# Turning a rounded numerical certificate into a proof: one O–H σ bond and one lone pair of hydrogen thioperoxide with its O–H3 bond stretched to 1.80 Å

Hydrogen thioperoxide (H₂OS, SMILES OS), with its O–H3 bond stretched from 0.96 to 1.80 Å. We keep 4 electrons in 3 localized RHF/6-31G orbitals, and freeze the other 22. Filled in the mean field: 1 = σ(O–H3), 2 = p(O). Empty: 3 = σ*(O–H3).

H = Σ h_pq E_pq + ½ Σ (pq|rs) (E_pq E_rs − δ_qr E_ps), where E_pq = a†_p↑ a_q↑ + a†_p↓ a_q↓. It is defined by these rounded integrals, in millihartree, with h_pq = h_qp and (pq|rs) = (qp|rs) = (rs|pq). Any others are zero.
h11 = −2084, h22 = −2352, h33 = −1672, h12 = 4, h13 = −478, h23 = −2
(11|11) = 542, (11|22) = 531, (11|33) = 507, (22|22) = 779, (22|33) = 456, (33|33) = 534
(12|12) = 27, (13|13) = 195, (23|23) = 17
(11|13) = 80, (22|13) = 209, (22|23) = 2, (33|13) = −4
(12|13) = 1, (12|23) = 20, (13|23) = 1

Proved bounds are rounded outwards, and the gaps between them come from the printed numbers. Means, estimates and other approximate numbers below are rounded one at a time, so a list of them can miss its exact total in the last digit, and one that shows as zero may just be small.

Let E be the lowest energy of 4 electrons with total spin 0. A numerical solver can find a sum of squares that nearly equals H − L, but its output is inexact, so it proves nothing as it stands. The aim is to repair it while giving up as little of L as possible. We keep very few digits here, so that the cost of each step shows.

## A trial state

H is small enough to diagonalize numerically, so we use the ground state and its energy to choose a short trial state, allowing up to nine configurations and 30 determinants in all. For an upper bound, mix these configurations, where |↑2↓⟩ means a†_1↑ a†_2↑ a†_2↓ a†_3↓ acting on the vacuum, and so on:
φ1 = |220⟩
φ2 = |022⟩
φ3 = |↑2↓⟩ − |↓2↑⟩
The determinant |220⟩ has the energy −2·2084 − 2·2352 + 542 + 779 + 4·531 − 2·27 = −5481. By the Slater–Condon rules, the lower triangle of ⟨φi|H + 5481|φj⟩ is
φ1: 0
φ2: 195, 536
φ3: 0, −168, 864
Take ψ = 50 φ1 − 17 φ2 − 3 φ3. Then ⟨ψ|H + 5481|ψ⟩ = −185956 and ⟨ψ|ψ⟩ = 2807, so E ≤ −5481 − 185956/2807 ≤ −5547.2.

## The solver's answer

Let e_pqrs = E_pq E_rs − δ_qr E_ps, n_p = E_pp and T_pq = E_pq + E_qp, with numbers in place of subscripts, as in e1123, let N count the electrons, and let S² be the square of their total spin. P_pp = a_p↓ a_p↑ and P_pq = a_q↓ a_p↑ + a_p↓ a_q↑ remove singlet pairs. R_pq = (√2 a_q↑ a_p↑, a_q↓ a_p↑ + a_q↑ a_p↓, √2 a_q↓ a_p↓) removes a triplet pair. S_pq = ½ a_p† σ a_q, with σ the Pauli matrices, is a spin vector. Products of vectors are summed over their components. We give the solver a small penalty, refined over three runs, that favours using fewer operators. The solver says that H − L ≈ Σ G_XY X†Y + Z, with L = −5547.4, where
Z = (N − 4)(−1310 + 235 n1 + 310 n2 + 275 n3 + 105 T13 + T23) − 37 S²
vanishes on the states in question. G should be positive semidefinite, which would make the first part a sum of squares. It has these blocks, shown by their lower triangles.

Block 1:
P11†: 10
P22†: 31, 91
P33†: 3, 10, 1
P13†: 6, 16, 2, 3

Block 2:
R12†: 0
R13†: −1, 33
R23†: 0, −1, 0

Block 3:
n1: 3
E12: 0, 0
E13: −24, −1, 198
E21: 0, 0, 3, 2
n2: −4, 0, 36, 0, 6
E23: 0, 1, −1, −9, 0, 43
E31: −8, 0, 67, 1, 12, 0, 23
E32: 0, 0, 1, 0, 0, 1, 0, 0
n3: 6, 0, −47, −1, −9, 0, −16, 0, 11

Block 4:
S11: 0
S12: 0, 0
S13: −4, 0, 129
S21: 0, 2, 2, 47
S22: 0, 0, −4, 1, 0
S23: 0, −6, −3, −111, −2, 263
S31: 1, 0, −38, 0, 1, 0, 11
S32: 0, 0, 0, 2, 0, −4, 0, 0
S33: −3, 0, 90, 0, −3, 1, −27, 0, 63

## What is wrong with it

First, the identity isn't exact. To find the error ε = H − L − Z − Σ G X†Y, put everything in normal order, using
P_pr†P_qs = e_pqrs + e_psrq, halved for each P with two equal indices
R_pr†R_qs = e_pqrs − e_psrq
E_qp†E_rs = e_pqrs + δ_qr E_ps
S_qp†S_rs = ¾ δ_qr E_ps − ¼ e_pqrs − ½ e_psrq
The adjoints of P and R give the same two-electron terms, along with one-electron terms and constants from their commutators. An operator and its adjoint have the same mean in a real state, so we count them together. For example, here are a few coefficients in H, less those in Z and in each block that has them:
e1122: 531 − 563.5 + 8 + 23.5 = −1
e1133: 507 − 528.5 − 3 − 33 − 12 + 68.5 = −1
e1313: 195 − 3 − 134 − 57 = 1
e1331: 195 − 37 − 3 + 33 − 221 + 32 = −1
e1333: −8 − 210 − 4 + 126 + 94.5 = −1.5
Altogether,
ε = 1.4 − 0.75 E11 + 0.5 E12 + E13 + 0.75 E22 + E23 + 0.5 E33 + 0.25 e1111 − 2.5 e1113 − e1122 − e1133 − e1212 − e1213 − 0.25 e1221 + 1.5 e1222 − 0.5 e1223 + e1233 + e1313 − 0.5 e1322 − e1331 + 0.5 e1332 − 1.5 e1333 + 0.25 e2222 − e2223 + 0.5 e2233 − e2323 − 0.25 e2332 − 0.5 e2333

Second, an optimal G has eigenvalues at zero, and rounding pushes some of them below it. The blocks' lowest eigenvalues, rounded down and checked exactly, are −1.03, −0.07, −1.4 and −0.84.

## The crudest repair

The mean of each E is at most 2 in size, and that of each e at most 4. Adding up the sizes of the coefficients gives ε ≥ 1.4 − 2·4.5 − 4·18 = −79.6. A block whose lowest eigenvalue is −η is at least −η Σ X†X, and each X†X is at most its largest eigenvalue:
block 1: Σ X†X ≤ 1 + 1 + 1 + 2 = 5
block 2: Σ X†X ≤ 6 + 6 + 6 = 18
block 3: Σ X†X ≤ 4 + 2 + 2 + 2 + 4 + 2 + 2 + 2 + 4 = 24
block 4: Σ X†X ≤ 0.75 + 1.5 + 1.5 + 1.5 + 0.75 + 1.5 + 1.5 + 1.5 + 0.75 = 11.25
So E ≥ −5547.4 − 79.6 − 5·1.03 − 18·0.07 − 24·1.4 − 11.25·0.84 = −5676.46.

## Using the number of pairs

That allows every term of ε to be as bad as the limits of 2 and 4 permit, all at once, although its mean in ψ is only about −0.7. A better way is to treat ε like a Hamiltonian. For a fixed number of particles it is a constant plus a sum over pairs, with its one-particle part shared among each particle's partners. So it is at least that constant, plus the number of singlet pairs times the lowest singlet eigenvalue of that two-particle matrix, and the same for triplets. Here the electrons form 3 singlet and 3 triplet pairs, and the 2 holes 1 and 0. With the eigenvalues rounded down,
by electrons, ε ≥ 1.4 − 3·3.13 − 3·0.82 = −10.45
by holes, ε ≥ 0.4 − 3.11 = −2.71

The same method applies to the sum of the terms −η Σ X†X, whose mean in ψ is about −20.4. By electrons, it is at least −6.41 − 3·6.01 + 3·0.33 = −23.45. By holes, it is at least −16.8 − 4.58 = −21.38. So E ≥ −5547.4 − 2.71 − 21.38 = −5571.49.

## Letting the pair blocks absorb the errors

An error only matters in the directions where G is nearly zero. Elsewhere G can absorb it for nothing. The blocks of P and R are themselves a two-particle matrix for electrons, and those of their adjoints are one for holes. So add ε, and the terms −η Σ X†X of all the other blocks, to one of these before taking its lowest eigenvalues.
With blocks 1 and 2, by holes, the sum is at least −16.4 − 5.47 = −21.87.
So E ≥ −5547.4 − 21.87 = −5569.27.

## Raising only the cheap diagonal entries

Adding η to every diagonal entry of a block costs η times the mean of Σ X†X. It may be cheaper to raise only the entries that its negative directions need, and among those to prefer an X†X with a small mean in ψ.
In block 3 the means are about 3.57, 0.21, 0.22, 0.00, 4.00, 0.00, 1.79, 1.79 and 0.42. Adding 0.5 for n1, 1.1 for E12, 5.7 for E13, 4.4 for E21, 1.1 for n2, 0.5 for E32 and 2.9 for n3 makes it positive.
In block 4 the means are about 0.00, 0.16, 0.15, 0.00, 0.00, 0.00, 1.34, 1.34 and 0.00. Adding 1.1 for S11, 0.3 for S12, 2.4 for S21, 1.3 for S22, 0.6 for S31, 0.2 for S32 and 1.6 for S33 makes it positive.
With these in place of the terms in η, the sum by holes is at least −17.6 − 13.45 = −31.05. So E ≥ −5547.4 − 31.05 = −5578.45.

## Writing out the squares instead

Another way to make a block positive is to write it as explicit squares. Complete the square on its largest diagonal entry, round the coefficients, and repeat until only rounding errors are left. Squares are positive however they are rounded, and what is left of the block joins ε.
block 3: 198|E13 − 0.12 n1 − 0.01 E12 + 0.02 E21 + 0.18 n2 − 0.01 E23 + 0.34 E31 + 0.01 E32 − 0.24 n3|² + 43|E23 − 0.01 n1 + 0.02 E12 − 0.21 E21 + 0.01 n2 + 0.02 E31 + 0.02 E32 − 0.01 n3|²
block 4: 263|S23 − 0.02 S12 − 0.01 S13 − 0.42 S21 − 0.01 S22 − 0.02 S32|² + 129|S13 − 0.03 S11 + 0.01 S21 − 0.03 S22 − 0.29 S31 + 0.7 S33|²
With no terms in η, the sum by holes is then at least −1.278 − 3.83 = −5.108. So E ≥ −5547.4 − 5.108 = −5552.508.

## What each repair costs

| repair | loss from L, in millihartree |
| --- | --- |
| adding up the sizes | 129 |
| counting pairs | 24.1 |
| absorbing the errors | 21.9 |
| raising only the cheap entries | 31.1 |
| writing out the squares | 5.11 |

## Result

So, rounding outwards, −5552.6 ≤ E ≤ −5547.2 is proved for this Hamiltonian. The window is 5.4 millihartree wide. Diagonalizing in floating point gives E ≈ −5547.4, which isn't part of the proof.

# The same method for the π electrons of methyl nitrite

Methyl nitrite (CH₃NO₂, SMILES CON=O, with its heavy atoms numbered from the left). Bond lengths in Å: N–O4 1.20. We keep 4 electrons in 3 atom-centred combinations of RHF/6-31G orbitals, and freeze the other 28. They are 1 = p(O2), 2 = p(N), 3 = p(O4).

H = Σ h_pq E_pq + ½ Σ (pq|rs) (E_pq E_rs − δ_qr E_ps), where E_pq = a†_p↑ a_q↑ + a†_p↓ a_q↓. It is defined by these rounded integrals, in units of 10 millihartree, with h_pq = h_qp and (pq|rs) = (qp|rs) = (rs|pq). Any others are zero.
h11 = −186, h22 = −165, h33 = −162, h12 = −11, h23 = −15
(11|11) = 80, (11|22) = 35, (11|33) = 23, (22|22) = 76, (22|33) = 38, (33|33) = 81
(11|12) = −1, (11|13) = 1, (22|12) = −1, (22|23) = −1, (33|13) = 1, (33|23) = −1

Let E be the lowest energy of 4 electrons with total spin 0.

## A trial state

H is small enough to diagonalize numerically, so we use the ground state and its energy to choose a short trial state, allowing up to nine configurations and 30 determinants in all. For an upper bound, mix these configurations, where |2↑↓⟩ means a†_1↑ a†_1↓ a†_2↑ a†_3↓ acting on the vacuum, and so on:
φ1 = |2↑↓⟩ − |2↓↑⟩
φ2 = |202⟩
φ3 = |220⟩
φ4 = |↑2↓⟩ − |↓2↑⟩
φ5 = |↑↓2⟩ − |↓↑2⟩
φ6 = |022⟩
The determinant |2↑↓⟩ has the energy −2·186 − 165 − 162 + 80 + 2·35 + 2·23 + 38 = −465. By the Slater–Condon rules, the lower triangle of ⟨φi|H + 465|φj⟩ is
φ1: 0
φ2: −32, 22
φ3: −32, 0, 59
φ4: 26, 0, 2, 64
φ5: −4, −24, 0, 34, 56
φ6: 0, 0, 0, 2, −24, 120
Take ψ = 50 φ1 + 43 φ2 + 19 φ3 − 17 φ4 + 18 φ5 + 3 φ6. Then ⟨ψ|H + 465|ψ⟩ = −212151 and ⟨ψ|ψ⟩ = 8445, so E ≤ −465 − 212151/8445 ≤ −490.12.

## The solver's answer

The solver says that H − L ≈ Σ G_XY X†Y + Z, with L = −490.13, where
Z = (N − 4)(−104.8 + 5.7 n1 + 31.3 n2 + 36.7 n3 + 0.3 T12 + 4.2 T13 − 1.4 T23) + 0.5 S²
vanishes on the states in question. G should be positive semidefinite, which would make the first part a sum of squares. It has these blocks, shown by their lower triangles.

Block 1:
P11†: 69.2
P33†: 8, 0.9
P12†: −1.3, −0.2, 0
P13†: −3.2, −0.4, 0.1, 0.2
P23†: 3.1, 0.4, −0.1, −0.1, 0.1

Block 2:
n1: 0.1
E12: −0.2, 0.2
E13: 1.1, −1.1, 9.5
E21: 0.1, −0.2, −0.4, 0.9
n2: −0.5, 0.9, −1.3, −2.5, 7.8
E23: 0.5, −0.7, 3.3, 0.8, −3.3, 2.2
E31: 0, −0.2, −0.5, 0.9, −2.5, 0.8, 0.9
E32: −0.4, 0.7, −0.8, −2.1, 6.3, −2.6, −2.1, 5.2
n3: 0.3, −0.7, 0.3, 2.4, −7.3, 2.8, 2.4, −5.9, 6.9

Block 3:
S11: 0.1
S12: −0.3, 1.2
S13: 1.6, −3.8, 36.2
S21: 0.1, −0.3, 3, 0.4
S22: 0.2, −0.6, 4, 0.1, 1
S23: 0.6, −2, 12.4, 1.4, 0.6, 6.4
S31: 0, 0.4, 4.6, 0.9, −0.6, 2.5, 3.6
S32: 0.5, −2.3, −2.7, −1.6, 2.9, −3.5, −9, 25.2
S33: 0.1, −0.4, 4.2, 1, −0.9, 3.8, 3.2, −8, 4.2

## What is wrong with it

First, the identity isn't exact.
For example, here are a few coefficients in H, less those in Z and in each block that has them:
e1111: 40 − 5.325 − 34.6 − 0.1 + 0.075 = 0.05
e1112: −2 − 0.6 + 2.6 + 0.2 − 0.3 = −0.1
e1113: 2 − 8.4 + 6.4 − 2.2 + 2.4 = 0.2
e1333: 2 − 8.4 + 0.8 − 5.4 + 11.1 = 0.1
e2333: −2 + 2.8 − 0.8 + 6.2 − 6.3 = −0.1
Altogether,
ε = 0.23 − 0.05 E11 + 0.4 E12 − 0.1 E13 − 0.325 E22 + 0.025 E33 + 0.05 e1111 − 0.1 e1112 + 0.2 e1113 + 0.15 e1122 + 0.05 e1123 − 0.05 e1212 + 0.1 e1213 − 0.15 e1222 + 0.15 e1223 − 0.15 e1231 + 0.2 e1232 − 0.1 e1233 − 0.1 e1313 + 0.2 e1322 + 0.1 e1323 − 0.05 e1331 + 0.1 e1332 + 0.1 e1333 + 0.025 e2222 + 0.05 e2223 + 0.1 e2233 − 0.05 e2323 − 0.1 e2333 − 0.025 e3333

Second, an optimal G has eigenvalues at zero, and rounding pushes some of them below it. The blocks' lowest eigenvalues, rounded down and checked exactly, are −0.101, −0.124 and −0.051.

## The crudest repair

Adding up the sizes of the coefficients gives ε ≥ 0.23 − 2·0.9 − 4·2.45 = −11.37. A block whose lowest eigenvalue is −η is at least −η Σ X†X, and each X†X is at most its largest eigenvalue:
block 1: Σ X†X ≤ 1 + 1 + 2 + 2 + 2 = 8
block 2: Σ X†X ≤ 4 + 2 + 2 + 2 + 4 + 2 + 2 + 2 + 4 = 24
block 3: Σ X†X ≤ 0.75 + 1.5 + 1.5 + 1.5 + 0.75 + 1.5 + 1.5 + 1.5 + 0.75 = 11.25
So E ≥ −490.13 − 11.37 − 8·0.101 − 24·0.124 − 11.25·0.051 = −505.85775.

## Using the number of pairs

That allows every term of ε to be as bad as the limits of 2 and 4 permit, all at once, although its mean in ψ is only about 0.42. A better way is to treat ε like a Hamiltonian. Here the electrons form 3 singlet and 3 triplet pairs, and the 2 holes 1 and 0. With the eigenvalues rounded down,
by electrons, ε ≥ 0.23 − 3·0.343 − 3·0.072 = −1.015
by holes, ε ≥ 0.73 − 1.001 = −0.271

The same method applies to the sum of the terms −η Σ X†X, whose mean in ψ is about −1.79. By electrons, it is at least −0.808 − 3·0.53 + 3·0.117 = −2.047. By holes, it is at least −1.488 − 0.355 = −1.843. So E ≥ −490.13 − 0.271 − 1.843 = −492.244.

## Letting the pair blocks absorb the errors

The blocks of P and R are themselves a two-particle matrix for electrons, and those of their adjoints are one for holes. So add ε, and the terms −η Σ X†X of all the other blocks, to one of these before taking its lowest eigenvalues.
With block 1, by holes, the sum is at least −0.758 − 1.014 = −1.772.
So E ≥ −490.13 − 1.772 = −491.902.

## Raising only the cheap diagonal entries

In block 2 the means are about 3.56, 0.22, 0.22, 1.18, 1.12, 1.70, 0.81, 1.34 and 1.85. Adding 0.16 for n1, 0.12 for E12, 0.02 for E21, 0.09 for n2, 0.05 for E23, 0.18 for E31, 0.04 for E32 and 0.05 for n3 makes it positive.
In block 3 the means are about 0.11, 0.05, 0.06, 0.77, 0.50, 0.39, 0.51, 0.12 and 0.50. Adding 0.1 for S11, 0.13 for S12, 0.03 for S21, 0.08 for S23 and 0.06 for S31 makes it positive.
With these in place of the terms in η, the sum by holes is at least −0.47 − 1.04 = −1.51. So E ≥ −490.13 − 1.51 = −491.64.

## Writing out the squares instead

block 2: 9.5|E13 + 0.12 n1 − 0.12 E12 − 0.04 E21 − 0.14 n2 + 0.35 E23 − 0.05 E31 − 0.08 E32 + 0.03 n3|² + 7.61|n2 − 0.04 n1 + 0.1 E12 − 0.34 E21 − 0.37 E23 − 0.34 E31 + 0.81 E32 − 0.95 n3|²
block 3: 36.2|S13 + 0.04 S11 − 0.1 S12 + 0.08 S21 + 0.11 S22 + 0.34 S23 + 0.13 S31 − 0.07 S32 + 0.12 S33|² + 25|S32 + 0.02 S11 − 0.1 S12 − 0.06 S21 + 0.13 S22 − 0.11 S23 − 0.35 S31 − 0.31 S33|² + 1.91|S23 + 0.09 S11 − 0.55 S12 + 0.13 S21 − 0.21 S22 − 0.03 S31 + 0.77 S33|²
With no terms in η, the sum by holes is then at least −0.076844 − 0.336 = −0.412844. So E ≥ −490.13 − 0.412844 = −490.542844.

## What each repair costs

| repair | loss from L, in millihartree |
| --- | --- |
| adding up the sizes | 157 |
| counting pairs | 21.1 |
| absorbing the errors | 17.7 |
| raising only the cheap entries | 15.1 |
| writing out the squares | 4.13 |

## Result

So, rounding outwards, −490.55 ≤ E ≤ −490.12 is proved for this Hamiltonian. The window is 0.43 wide (about 4.3 millihartree). Diagonalizing in floating point gives E ≈ −490.12, which isn't part of the proof.

# The same method for the π electrons of methyl nitrite with its N–O4 bond stretched to 1.55 Å

Methyl nitrite (CH₃NO₂, SMILES CON=O, with its heavy atoms numbered from the left), with its N–O4 bond stretched from 1.20 to 1.55 Å. Bond lengths in Å: O2–N 1.33. We keep 4 electrons in 3 atom-centred combinations of RHF/6-31G orbitals, and freeze the other 28. They are 1 = p(O2), 2 = p(N), 3 = p(O4).

H = Σ h_pq E_pq + ½ Σ (pq|rs) (E_pq E_rs − δ_qr E_ps), where E_pq = a†_p↑ a_q↑ + a†_p↓ a_q↓. It is defined by these rounded integrals, in units of 10 millihartree, with h_pq = h_qp and (pq|rs) = (qp|rs) = (rs|pq). Any others are zero.
h11 = −178, h22 = −147, h33 = −159, h12 = −11, h23 = −6
(11|11) = 81, (11|22) = 35, (11|33) = 21, (22|22) = 74, (22|33) = 31, (33|33) = 77
(11|12) = −1, (22|12) = −1, (22|23) = −1, (33|13) = 1, (33|23) = −1

Let E be the lowest energy of 4 electrons with total spin 0.

## A trial state

H is small enough to diagonalize numerically, so we use the ground state and its energy to choose a short trial state, allowing up to nine configurations and 30 determinants in all. For an upper bound, mix these configurations, where |↑↓2⟩ means a†_1↑ a†_2↓ a†_3↑ a†_3↓ acting on the vacuum, and so on:
φ1 = |202⟩
φ2 = |↑↓2⟩ − |↓↑2⟩
φ3 = |2↑↓⟩ − |2↓↑⟩
φ4 = |↑2↓⟩ − |↓2↑⟩
φ5 = |022⟩
φ6 = |220⟩
The determinant |202⟩ has the energy −2·178 − 2·159 + 81 + 77 + 4·21 = −432. By the Slater–Condon rules, the lower triangle of ⟨φi|H + 432|φj⟩ is
φ1: 0
φ2: −24, 10
φ3: −14, −2, −12
φ4: 0, 16, 26, 56
φ5: 0, −24, 0, 2, 95
φ6: 0, 0, −14, 0, 0, 77
Take ψ = 50 φ1 + 29 φ2 + 34 φ3 − 13 φ4 + 6 φ5 + 5 φ6. Then ⟨ψ|H + 432|ψ⟩ = −160269 and ⟨ψ|ψ⟩ = 6893, so E ≤ −432 − 160269/6893 ≤ −455.25.

## The solver's answer

The solver says that H − L ≈ Σ G_XY X†Y + Z, with L = −455.25, where
Z = (N − 4)(−98.3 + 19.4 n1 + 30.2 n2 + 16.3 n3 − 0.4 T12 + 3.5 T13 − 3.1 T23) − 9.3 S²
vanishes on the states in question. G should be positive semidefinite, which would make the first part a sum of squares. It has these blocks, shown by their lower triangles.

Block 1:
P11†: 28.7
P22†: 2.4, 0.2
P33†: 22.1, 1.2, 30.8
P12†: −0.3, 0, 0.1, 0
P13†: −2.2, −0.2, −1.1, 0, 0.2
P23†: 5.3, 0.4, 4.5, 0, −0.4, 1

Block 2:
n1: 0.1
E12: 0, 0
E13: 0.2, −0.1, 0.4
n2: 0, 0, −0.1, 0
E23: 0.1, 0, 0.2, 0, 0.1
E31: −0.1, 0, −0.2, 0, −0.1, 0.1
E32: 0, 0, −0.1, 0, 0, 0, 0
n3: 0, 0, −0.1, 0, 0, 0, 0, 0

Block 3:
S11: 0.4
S12: −0.8, 33.6
S13: 1.8, −13.7, 25.3
S21: 1, 1.6, 9.1, 5.3
S22: −0.4, 2, −3.3, −1.3, 0.5
S23: 1.6, −0.4, 13.5, 7.1, −1.9, 9.9
S31: 0, −2, 14.5, 5.5, −1.4, 7.4, 13.4
S32: 2.5, 1.9, −7.4, 0.1, −0.4, 0.8, −15.4, 32.8
S33: 0.3, −0.4, 1.6, 0.9, −0.3, 1.4, 0.2, 1.8, 0.3

## What is wrong with it

First, the identity isn't exact.
For example, here are a few coefficients in H, less those in Z and in each block that has them:
e1111: 40.5 − 26.375 − 14.35 − 0.1 + 0.3 = −0.025
e1331: −9.3 − 0.2 − 0.5 + 9.975 = −0.025
e1333: 2 − 7 + 2.2 + 0.2 + 2.7 = 0.1
e2222: 37 − 37.175 − 0.1 + 0.375 = 0.1
e2233: 31 − 51.15 − 1 + 21.2 = 0.05
Altogether,
ε = −0.05 − 0.15 E11 + 0.45 E12 + 0.35 E13 − 0.1 E22 + 0.1 E23 + 0.05 E33 − 0.025 e1111 − 0.3 e1112 − 0.1 e1113 − 0.15 e1123 − 0.05 e1133 + 0.05 e1213 + 0.025 e1221 − 0.15 e1222 − 0.2 e1223 + 0.2 e1231 − 0.05 e1232 − 0.05 e1233 + 0.05 e1313 − 0.15 e1322 + 0.2 e1323 − 0.025 e1331 − 0.05 e1332 + 0.1 e1333 + 0.1 e2222 − 0.05 e2223 + 0.05 e2233 − 0.025 e2332 + 0.05 e3333

Second, an optimal G has eigenvalues at zero, and rounding pushes some of them below it. The blocks' lowest eigenvalues, rounded down and checked exactly, are −0.091, −0.146 and −0.127.

## The crudest repair

Adding up the sizes of the coefficients gives ε ≥ −0.05 − 2·1.2 − 4·2.2 = −11.25. A block whose lowest eigenvalue is −η is at least −η Σ X†X, and each X†X is at most its largest eigenvalue:
block 1: Σ X†X ≤ 1 + 1 + 1 + 2 + 2 + 2 = 9
block 2: Σ X†X ≤ 4 + 2 + 2 + 4 + 2 + 2 + 2 + 4 = 22
block 3: Σ X†X ≤ 0.75 + 1.5 + 1.5 + 1.5 + 0.75 + 1.5 + 1.5 + 1.5 + 0.75 = 11.25
So E ≥ −455.25 − 11.25 − 9·0.091 − 22·0.146 − 11.25·0.127 = −471.95975.

## Using the number of pairs

That allows every term of ε to be as bad as the limits of 2 and 4 permit, all at once, although its mean in ψ is only about −0.73. A better way is to treat ε like a Hamiltonian. Here the electrons form 3 singlet and 3 triplet pairs, and the 2 holes 1 and 0. With the eigenvalues rounded down,
by electrons, ε ≥ −0.05 − 3·0.272 − 3·0.245 = −1.601
by holes, ε ≥ −0.15 − 0.849 = −0.999

The same method applies to the sum of the terms −η Σ X†X, whose mean in ψ is about −2.06. By electrons, it is at least −0.819 − 3·0.584 − 3·0.043 = −2.7. By holes, it is at least −1.752 − 0.563 = −2.315. So E ≥ −455.25 − 0.999 − 2.315 = −458.564.

## Letting the pair blocks absorb the errors

The blocks of P and R are themselves a two-particle matrix for electrons, and those of their adjoints are one for holes. So add ε, and the terms −η Σ X†X of all the other blocks, to one of these before taking its lowest eigenvalues.
With block 1, by holes, the sum is at least −1.902 − 0.812 = −2.714.
So E ≥ −455.25 − 2.714 = −457.964.

## Raising only the cheap diagonal entries

In block 2 the means are about 3.10, 0.55, 0.35, 0.81, 1.64, 0.44, 0.73 and 2.83. Adding 0.09 for E12, 0.64 for E13, 0.08 for n2, 0.08 for E32 and 0.05 for n3 makes it positive.
In block 3 the means are about 0.22, 0.04, 0.19, 0.80, 0.43, 0.73, 0.26, 0.04 and 0.29. Adding 0.24 for S11, 0.03 for S13, 0.1 for S22, 0.11 for S23, 0.02 for S31 and 0.1 for S33 makes it positive.
With these in place of the terms in η, the sum by holes is at least −0.67 − 1.592 = −2.262. So E ≥ −455.25 − 2.262 = −457.512.

## Writing out the squares instead

block 2: 0.4|E13 + 0.5 n1 − 0.25 E12 − 0.25 n2 + 0.5 E23 − 0.5 E31 − 0.25 E32 − 0.25 n3|²
block 3: 33.6|S12 − 0.02 S11 − 0.41 S13 + 0.05 S21 + 0.06 S22 − 0.01 S23 − 0.06 S31 + 0.06 S32 − 0.01 S33|² + 32.7|S32 + 0.08 S11 − 0.2 S13 − 0.02 S22 + 0.03 S23 − 0.47 S31 + 0.06 S33|² + 18.3|S13 + 0.11 S11 + 0.53 S21 − 0.14 S22 + 0.74 S23 + 0.58 S31 + 0.1 S33|²
With no terms in η, the sum by holes is then at least 0.25 − 0.67 = −0.42. So E ≥ −455.25 − 0.42 = −455.67.

## What each repair costs

| repair | loss from L, in millihartree |
| --- | --- |
| adding up the sizes | 167 |
| counting pairs | 33.1 |
| absorbing the errors | 27.1 |
| raising only the cheap entries | 22.6 |
| writing out the squares | 4.20 |

## Result

So −455.67 ≤ E ≤ −455.25 is proved for this Hamiltonian. The window is 0.42 wide (about 4.2 millihartree). Diagonalizing in floating point gives E ≈ −455.25, which isn't part of the proof.

# The same method for the π electrons of methyl nitrite with its N–O4 bond stretched to 2.45 Å

Methyl nitrite (CH₃NO₂, SMILES CON=O, with its heavy atoms numbered from the left), with its N–O4 bond stretched from 1.20 to 2.45 Å. Bond lengths in Å: O2–N 1.33. We keep 4 electrons in 3 atom-centred combinations of RHF/6-31G orbitals, and freeze the other 28. They are 1 = p(O2), 2 = p(N), 3 = p(O4).

H = Σ h_pq E_pq + ½ Σ (pq|rs) (E_pq E_rs − δ_qr E_ps), where E_pq = a†_p↑ a_q↑ + a†_p↓ a_q↓. It is defined by these rounded integrals, in units of 10 millihartree, with h_pq = h_qp and (pq|rs) = (qp|rs) = (rs|pq). Any others are zero.
h11 = −160, h22 = −112, h33 = −167, h12 = −12, h23 = −1
(11|11) = 80, (11|22) = 35, (11|33) = 16, (22|22) = 74, (22|33) = 21, (33|33) = 80
(11|12) = −2, (22|12) = −1

Let E be the lowest energy of 4 electrons with total spin 0.

## A trial state

H is small enough to diagonalize numerically, so we use the ground state and its energy to choose a short trial state, allowing up to nine configurations and 30 determinants in all. For an upper bound, mix these configurations, where |↑↓2⟩ means a†_1↑ a†_2↓ a†_3↑ a†_3↓ acting on the vacuum, and so on:
φ1 = |202⟩
φ2 = |↑↓2⟩ − |↓↑2⟩
φ3 = |022⟩
The determinant |202⟩ has the energy −2·160 − 2·167 + 80 + 80 + 4·16 = −430. By the Slater–Condon rules, the lower triangle of ⟨φi|H + 430|φj⟩ is
φ1: 0
φ2: −28, 26
φ3: 0, −26, 110
Take ψ = 50 φ1 + 27 φ2 + 6 φ3. Then ⟨ψ|H + 430|ψ⟩ = −61110 and ⟨ψ|ψ⟩ = 3994, so E ≤ −430 − 61110/3994 ≤ −445.30.

## The solver's answer

The solver says that H − L ≈ Σ G_XY X†Y + Z, with L = −445.34, where
Z = (N − 4)(−90.2 + 8.9 n1 + 12.9 n2 + 29.2 n3 − 0.4 T12 − 0.1 T13 + 0.1 T23)
vanishes on the states in question. G should be positive semidefinite, which would make the first part a sum of squares. It has these blocks, shown by their lower triangles.

Block 1:
P11: 0.1
P22: 1.6, 21.1
P12: −0.3, −3.6, 0.6
P13: 0, 0.1, 0, 0
P23: 0, −0.3, 0.1, 0, 0

Block 2:
P11†: 32.3
P22†: 0.5, 0
P12†: 3.8, 0.1, 0.5
P23†: 0.1, 0, 0, 0

Block 3:
R12†: 8.5
R13†: −0.2, 0
R23†: −0.4, 0, 0

Block 4:
n1: 15
E12: −7.2, 12.4
E13: 0.5, −0.3, 0
E21: 0.8, −1.4, 0, 0.2
n2: 7.1, 6.3, 0.2, −0.7, 14
E23: −0.3, −0.1, 0, 0, −0.3, 0
E31: −0.4, −0.1, 0, 0, −0.5, 0, 0
E32: 0.2, 0.4, 0, 0, 0.6, 0, 0, 0
n3: −11.1, 0.4, −0.4, 0, −10.6, 0.3, 0.5, −0.4, 10.8

Block 5:
S11: 0.1
S12: −1.7, 21.6
S13: 0, −0.3, 0
S21: 0, −0.5, 0, 0
S22: −0.3, 3.6, −0.1, −0.1, 0.6
S23: 0, −0.1, 0, 0, 0, 0
S31: 0, −0.1, 0, 0, 0, 0, 0
S32: 0, 0.2, 0, 0, 0, 0, 0, 0
S33: 0, −0.1, 0, 0, 0, 0, 0, 0, 0

## What is wrong with it

First, the identity isn't exact.
For example, here are a few coefficients in H, less those in Z and in each block that has them:
e1111: 40 − 8.9 − 0.05 − 16.15 − 15 + 0.075 = −0.025
e1112: −4 + 0.8 + 0.6 − 7.6 + 12.8 − 2.55 = 0.05
e1122: 35 − 21.8 − 0.6 − 0.5 − 8.5 − 14.2 + 10.65 = 0.05
e1222: −2 + 0.8 + 7.2 − 0.2 − 11.2 + 5.25 = −0.15
e1322: 0.2 − 0.2 − 0.8 + 0.6 + 0.15 = −0.05
Altogether,
ε = 0.24 − 0.075 E11 − 0.1 E12 − 0.2 E13 − 0.15 E22 − 0.15 E23 − 0.025 e1111 + 0.05 e1112 + 0.05 e1122 + 0.1 e1123 + 0.1 e1133 − 0.05 e1212 − 0.15 e1213 − 0.1 e1221 − 0.15 e1222 − 0.2 e1223 + 0.05 e1231 − 0.15 e1232 − 0.05 e1233 − 0.05 e1322 − 0.1 e1332 − 0.2 e2223 + 0.1 e2233

Second, an optimal G has eigenvalues at zero, and rounding pushes some of them below it. The blocks' lowest eigenvalues, rounded down and checked exactly, are −0.08, −0.03, −0.024, −0.119 and −0.092.

## The crudest repair

Adding up the sizes of the coefficients gives ε ≥ 0.24 − 2·0.675 − 4·1.675 = −7.81. A block whose lowest eigenvalue is −η is at least −η Σ X†X, and each X†X is at most its largest eigenvalue:
block 1: Σ X†X ≤ 1 + 1 + 2 + 2 + 2 = 8
block 2: Σ X†X ≤ 1 + 1 + 2 + 2 = 6
block 3: Σ X†X ≤ 6 + 6 + 6 = 18
block 4: Σ X†X ≤ 4 + 2 + 2 + 2 + 4 + 2 + 2 + 2 + 4 = 24
block 5: Σ X†X ≤ 0.75 + 1.5 + 1.5 + 1.5 + 0.75 + 1.5 + 1.5 + 1.5 + 0.75 = 11.25
So E ≥ −445.34 − 7.81 − 8·0.08 − 6·0.03 − 18·0.024 − 24·0.119 − 11.25·0.092 = −458.293.

## Using the number of pairs

That allows every term of ε to be as bad as the limits of 2 and 4 permit, all at once, although its mean in ψ is only about 0.35. A better way is to treat ε like a Hamiltonian. Here the electrons form 3 singlet and 3 triplet pairs, and the 2 holes 1 and 0. With the eigenvalues rounded down,
by electrons, ε ≥ 0.24 − 3·0.416 + 3·0.018 = −0.954
by holes, ε ≥ 0.94 − 0.884 = 0.056

The same method applies to the sum of the terms −η Σ X†X, whose mean in ψ is about −2.01. By electrons, it is at least −0.612 − 3·0.56 − 3·0.014 = −2.334. By holes, it is at least −2.068 − 0.096 = −2.164. So E ≥ −445.34 + 0.056 − 2.164 = −447.448.

## Letting the pair blocks absorb the errors

The blocks of P and R are themselves a two-particle matrix for electrons, and those of their adjoints are one for holes. So add ε, and the terms −η Σ X†X of all the other blocks, to one of these before taking its lowest eigenvalues.
With block 1, by electrons, the sum is at least −0.372 − 3·0.654 + 3·0.017 = −2.283.
With blocks 2 and 3, by holes, the sum is at least −1.128 − 0.849 = −1.977.
So E ≥ −445.34 − 1.977 = −447.317.
We try the remaining repairs only by holes.

## Raising only the cheap diagonal entries

In block 1 the means are about 0.63, 0.01, 0.73, 1.62 and 0.38. Adding 0.06 for P11, 0.11 for P12, 0.01 for P13 and 0.1 for P23 makes it positive.
In block 4 the means are about 2.87, 0.75, 0.38, 1.98, 0.40, 1.62, 0.00, 0.00 and 4.00. Adding 0.03 for n1, 0.12 for E12, 0.14 for E13, 0.02 for E21, 0.08 for E23, 0.32 for E31, 0.24 for E32 and 0.16 for n3 makes it positive.
In block 5 the means are about 0.27, 0.01, 0.29, 0.94, 0.27, 1.21, 0.00, 0.00 and 0.00. Adding 0.14 for S11, 0.08 for S13, 0.05 for S21, 0.13 for S22, 0.01 for S23, 0.03 for S31, 0.05 for S32 and 0.03 for S33 makes it positive.
With these in place of the terms in η, the sum by holes is at least −0.32 − 1.33 = −1.65. So E ≥ −445.34 − 1.65 = −446.99.

## Writing out the squares instead

block 1: 21.1|P22 + 0.08 P11 − 0.17 P12 − 0.01 P23|²
block 4: 15|n1 − 0.48 E12 + 0.03 E13 + 0.05 E21 + 0.47 n2 − 0.02 E23 − 0.03 E31 + 0.01 E32 − 0.74 n3|² + 10.7|n2 + 0.91 E12 − 0.1 E21 − 0.01 E23 − 0.03 E31 + 0.05 E32 − 0.5 n3|²
block 5: 21.6|S12 − 0.08 S11 − 0.01 S13 − 0.02 S21 + 0.17 S22 + 0.01 S32|²
With no terms in η, the sum by holes is then at least 0.60716 − 0.901 = −0.29384. So E ≥ −445.34 − 0.29384 = −445.63384.

## What each repair costs

| repair | loss from L, in millihartree |
| --- | --- |
| adding up the sizes | 130 |
| counting pairs | 21.1 |
| absorbing the errors | 19.8 |
| raising only the cheap entries | 16.5 |
| writing out the squares | 2.94 |

## Result

So, rounding outwards, −445.64 ≤ E ≤ −445.30 is proved for this Hamiltonian. The window is 0.34 wide (about 3.4 millihartree). Diagonalizing in floating point gives E ≈ −445.34, which isn't part of the proof.